Hydrogen in a spherical cavity with a harmonic potential and a Robin wall: Temple and Lehmann bounds

In atomic units, H = −½∇² − 1/r + 0.03125r² acts in the 3D continuum region r < 3, with ∂ψ/∂r = −½ψ at r = 3. Enclose E, the lowest level with ℓ = 1. Levels are counted within that sector.

Bounds, including intermediate ones, are rounded outwards (lower ones down, upper ones up). Gaps and percentages come from the printed numbers.

If E < ρ ≤ E₂, the second level, then (H − E)(H − ρ) ≥ 0. That gives Temple's E ≥ ⟨H⟩ − variance/(ρ − ⟨H⟩) whenever ⟨H⟩ < ρ. A polynomial with one node whose local energy Hψ/ψ is proved to exceed 1.52 shows that E₂ does too. Rounding down, take ρ = 1.5.

Put r = 3x and write the radial function as r f(x). On 0 < x < 1,
  Hf = [−16x f″ − 64f′ − (96 − 81x³)f]/(288x).
The measure is x⁴ dx, and f needs f′(1) = −(5/2)f(1). The first three basis functions are
  f₁ = 7 − 5x,  Hf₁ = −(11/9)/x + 5/3 + (63/32)x² − (45/32)x³
  f₂ = 9x − 7x²,  Hf₂ = −2/x + 8/9 + (7/3)x + (81/32)x³ − (63/32)x⁴
  f₃ = 11x² − 9x³,  Hf₃ = −55/9 + (16/3)x + 3x² + (99/32)x⁴ − (81/32)x⁵
i, j | ⟨fᵢ, fⱼ⟩ | ⟨fᵢ, Hfⱼ⟩ | ⟨Hfᵢ, Hfⱼ⟩
1, 1 | 179/105 | 365/1152 | 2534099/19160064
1, 2 | 81/56 | 11093/34560 | 5302051/25546752
2, 2 | 319/252 | 5963/15840 | ≈0.360306590
1, 3 | 5/4 | 104051/332640 | 19023521/75479040
2, 3 | 403/360 | 176411/443520 | ≈0.460485800
3, 3 | 499/495 | 116369/262080 | ≈0.634705098

Alone, f₁ has ⟨H⟩ = 12775/68736 ≈ 0.1859 and variance 0.04304. Subtracting 0.04304/1.314 ≈ 0.0328 gives E ≥ 0.1531.
The 2×2 secular equation ε² − 1.735548ε + 0.2467226 ≈ 0 has roots 0.15622 and 1.5794 (rounded up), so E ≤ 0.15622. Lehmann's vector, which maximizes the Temple bound, is near
  f = 5f₁ − 2f₂ = 35 − 43x + 14x²,
  Hf = −(19/9)/x + 59/9 − (14/3)x + (315/32)x² − (387/32)x³ + (63/16)x⁴,
with ⟨H⟩ ≈ 0.16035 and variance 0.006112. Subtracting 0.006112/1.340 ≈ 0.00456 gives E ≥ 0.15579.
The 3×3 secular equation ε³ − 6.01223ε² + 7.55101ε − 1.03529 ≈ 0 has roots 0.15598, 1.5367 and 4.3197 (rounded up), so E ≤ 0.15598. Lehmann's vector is near
  f = 21f₁ − 13f₂ + 2f₃ = 147 − 222x + 113x² − 18x³,
  Hf = (1/3)/x + 101/9 − (59/3)x + (1515/32)x² − (999/16)x³ + (1017/32)x⁴ − (81/16)x⁵,
with ⟨H⟩ ≈ 0.1563530 and variance 5.286e-4. Subtracting 5.286e-4/1.344 ≈ 0.0003933 gives E ≥ 0.155959.

More polynomials close the gap, which is given relative to Δ = E₂ − E ≈ 1.37:
functions | Ritz upper | Temple with Ritz's vector | Lehmann lower | gap/Δ | seconds
1 | 0.186 | 0.153 | 0.153 | 0.024 | 0.001
2 | 0.15622 | 0.15534 | 0.15582 | 2.9e-4 | 0.002
3 | 0.155975 | 0.155940 | 0.155960 | 1.1e-5 | 0.003
4 | 0.1559694 | 0.1559678 | 0.1559682 | 8.8e-7 | 0.004
6 | 0.1559692345 | 0.1559692296 | 0.1559692306 | 2.8e-9 | 0.007

At ρ = 1.5, raising the lower bound from 0.155960 to 0.1559692306 closes 62% of the 3-function gap.

The sector's lowest level of H + g/r is concave in g, with slope ⟨1/r⟩. Local-energy bounds put it above 0.20801 at g = 0.1, above 0.10334 at g = −0.1 and below 0.15597 at g = 0. The two chords give 0.5204 ≤ ⟨1/r⟩ ≤ 0.5263.